A sum of squares for the XYZ model on an open chain of four sites

Each site has a spin ½ with Pauli matrices X, Y, Z, and a string is a product of these. Enclose the lowest eigenvalue E₀ of
  (a) H = −X₁X₂ − X₂X₃ − X₃X₄ − 2Y₁Y₂ − 2Y₂Y₃ − 2Y₃Y₄ + 3Z₁Z₂ + 3Z₂Z₃ + 3Z₃Z₄
  (b) H = −4X₁X₂ − X₂X₃ − 4X₃X₄ − 2Y₁Y₂ − 4Y₂Y₃ − 2Y₃Y₄ + Z₁Z₂ + Z₂Z₃ + Z₃Z₄
  (c) H = −4X₁X₂ − X₂X₃ − 4X₃X₄ − 2Y₁Y₂ − Y₂Y₃ − 2Y₃Y₄ + Z₁Z₂ + 2Z₂Z₃ + Z₃Z₄

Bounds are rounded outwards (lower ones down, upper ones up). Unless stated otherwise, percentages come from the rounded numbers as printed.

(a) Giving each term its own lowest eigenvalue, E₀ ≥ −18. The aim is to write the energy as a constant plus squares A†A, whose means cannot be negative. H is unchanged by the site permutation (1 4)(2 3). Average the ground state over the group that this generates, and write ≃ between operators that then have equal means. Then H ≃ −2X₁X₂ − X₂X₃ − 4Y₁Y₂ − 2Y₂Y₃ + 6Z₁Z₂ + 3Z₂Z₃. In A†A, two strings with real coefficients leave a cross term only if they commute, and a relative factor i reverses that. Take
  A₁ = 4X₂X₃ − 8Y₂Y₃ − 2iX₁Z₂Y₃ + 5Y₁Y₃
    A₁†A₁ = 109 + 64Z₂Z₃ − 32X₁X₂ − 80Y₁Y₂ − 20Z₁Z₂
  A₂ = 2X₂X₃ + Y₂Y₃ + 8Z₂Z₃ + 7Z₂Z₄
    A₂² = 118 − 4Z₂Z₃ − 32Y₂Y₃ − 16X₂X₃ + 112Z₃Z₄ ≃ 118 − 4Z₂Z₃ − 32Y₂Y₃ − 16X₂X₃ + 112Z₁Z₂
Let W = 4A₁†A₁ + 5A₂², and compare it with the energy term by term:
operator | coefficient in W | in 80H
X₁X₂ | 4·(−32) = −128 | −160
X₂X₃ | 5·(−16) = −80 | −80
Y₁Y₂ | 4·(−80) = −320 | −320
Y₂Y₃ | 5·(−32) = −160 | −160
Z₁Z₂ | 4·(−20) + 5·112 = 480 | 480
Z₂Z₃ | 4·64 + 5·(−4) = 236 | 240
1 | 4·109 + 5·118 = 1026 | 0
So 80H ≃ W − 1026 − 32X₁X₂ + 4Z₂Z₃. As ⟨W⟩ ≥ 0 and no string's mean exceeds 1 in size, E₀ ≥ (−1026 − 32 − 4)/80 = −13.275.

For an upper bound, take these blocks side by side (unnormalized, with Z = 1 on ↑):
  |↑↓⟩ + |↓↑⟩ on sites 1 and 2, with ⟨X₂⟩ = ⟨Y₂⟩ = ⟨Z₂⟩ = 0, ⟨X₁X₂⟩ = ⟨Y₁Y₂⟩ = 1, ⟨Z₁Z₂⟩ = −1
  |↑↓⟩ + |↓↑⟩ on sites 3 and 4, with ⟨X₃⟩ = ⟨Y₃⟩ = ⟨Z₃⟩ = 0, ⟨X₃X₄⟩ = ⟨Y₃Y₄⟩ = 1, ⟨Z₃Z₄⟩ = −1
A term's mean is the product of its parts' means in the blocks. This gives ⟨H⟩ = −1 − 1 − 2 − 2 + 3·(−1) + 3·(−1) = −12.

Hence −13.275 ≤ E₀ ≤ −12, a gap of 11% of the trial energy's depth below the spectrum's mean (at 0). Numerically (uncertified) E₀ ≈ −13.1475, so the upper bound has 90% of the slack. Of the unrounded lower bound's slack in the ground state, in shares rounded to add up, the squares in turn hold 13%, 18%, and the leftover terms 69%.

(b) Term by term, E₀ ≥ −20. Average as before. Then H ≃ −8X₁X₂ − X₂X₃ − 4Y₁Y₂ − 4Y₂Y₃ + 2Z₁Z₂ + Z₂Z₃. Take
  A₁ = 12X₂X₃ − Y₂Y₃ + 4Z₂Z₃ − 4iY₁Z₂X₃ − 8X₁X₃
    A₁†A₁ = 241 + 24Z₂Z₃ − 96Y₂Y₃ − 96Y₁Y₂ − 192X₁X₂ + 8X₂X₃ + 32Y₁Y₃ − 64Z₁Z₂
  A₂ = 2 − 8X₂X₃ + 7iZ₁Y₂X₃ + 2iZ₂X₃Y₄
    A₂†A₂ = 121 − 32X₂X₃ + 112Z₁Z₂ − 32Y₂Y₄ ≃ 121 − 32X₂X₃ + 112Z₁Z₂ − 32Y₁Y₃
Let W = A₁†A₁ + A₂†A₂:
operator | in W | in 24H
X₁X₂ | −192 | −192
X₂X₃ | 8 − 32 = −24 | −24
Y₁Y₂ | −96 | −96
Y₂Y₃ | −96 | −96
Z₁Z₂ | −64 + 112 = 48 | 48
Z₂Z₃ | 24 | 24
Y₁Y₃ | 32 − 32 = 0 | 0
1 | 241 + 121 = 362 | 0
So 24H ≃ W − 362. As ⟨W⟩ ≥ 0, E₀ ≥ −181/12 ≥ −15.0834.

For an upper bound, start from the state with X₁X₂ = Y₁Y₂ = X₃X₄ = Y₃Y₄ = 1. With c = cos θ and s = sin θ, U = exp(iθG/2) has U†PU = cP + i·sPG if P anticommutes with G. Apply U in turn for
  G = Y₂Z₃X₄, c₁ = 12/13, s₁ = −5/13
  G = X₂Z₃Y₄, c₂ = 40/41, s₂ = 9/41
Only products of the fixed strings have nonzero means in the starting state, so ⟨X₁X₂⟩ = ⟨X₃X₄⟩ = c₁ = 12/13, ⟨X₂X₃⟩ = s₂ = 9/41, ⟨Y₁Y₂⟩ = ⟨Y₃Y₄⟩ = c₂ = 40/41, ⟨Y₂Y₃⟩ = −s₁ = 5/13, ⟨Z₁Z₂⟩ = ⟨Z₃Z₄⟩ = −c₁c₂ = −480/533, ⟨Z₂Z₃⟩ = s₁s₂ = −45/533. This gives ⟨H⟩ = −4·(12/13) − 9/41 − 4·(12/13) − 2·(40/41) − 4·(5/13) − 2·(40/41) − 480/533 − 45/533 − 480/533 = −7958/533 ≤ −14.9305.

Hence −15.0834 ≤ E₀ ≤ −14.9305, a gap of 1.0% of the trial energy's depth below the spectrum's mean (at 0). Numerically E₀ ≈ −14.9758, so the lower bound has 70% of the slack. The squares hold 66%, 34%.

(c) Term by term, E₀ ≥ −18. Average as before. Then H ≃ −8X₁X₂ − X₂X₃ − 4Y₁Y₂ − Y₂Y₃ + 2Z₁Z₂ + 2Z₂Z₃. Take
  A₁ = 11 − 13X₁X₂ − 12X₂X₃ + 13Y₂Y₃ + 17iY₁Z₂X₃ − 3iZ₁Y₂X₃ − 13iY₁X₂Z₃ + 12iZ₁X₂Y₃ + 6Z₁Z₃
    A₁†A₁ = 1250 − 544X₁X₂ − 120X₂X₃ − 120Y₂Y₃ + 4Z₁Z₃ + 240Z₂Z₃ − 408Y₁Y₂ + 240Z₁Z₂
Let W = A₁†A₁:
operator | in W | in 120H
X₁X₂ | −544 | −960
X₂X₃ | −120 | −120
Y₁Y₂ | −408 | −480
Y₂Y₃ | −120 | −120
Z₁Z₂ | 240 | 240
Z₂Z₃ | 240 | 240
Z₁Z₃ | 4 | 0
1 | 1250 | 0
So 120H ≃ W − 1250 − 416X₁X₂ − 72Y₁Y₂ − 4Z₁Z₃. Thus E₀ ≥ (−1250 − 416 − 72 − 4)/120 = −871/60 ≥ −14.5167.

For an upper bound, start from the state with X₁X₂ = Y₁Y₂ = X₃X₄ = Y₃Y₄ = 1. Apply U for
  G = Z₂Y₃X₄, c₁ = 40/41, s₁ = −9/41
Then ⟨X₁X₂⟩ = ⟨X₃X₄⟩ = ⟨Y₁Y₂⟩ = ⟨Y₃Y₄⟩ = c₁ = 40/41, ⟨X₂X₃⟩ = ⟨Y₂Y₃⟩ = 0, ⟨Z₁Z₂⟩ = ⟨Z₃Z₄⟩ = −1, ⟨Z₂Z₃⟩ = s₁ = −9/41. This gives ⟨H⟩ = −4·(40/41) − 4·(40/41) − 2·(40/41) − 2·(40/41) − 1 + 2·(−9/41) − 1 = −580/41 ≤ −14.1463.

Hence −14.5167 ≤ E₀ ≤ −14.1463, a gap of 2.6% of the trial energy's depth below the spectrum's mean (at 0). Numerically E₀ ≈ −14.3393, so the upper bound has 52% of the slack.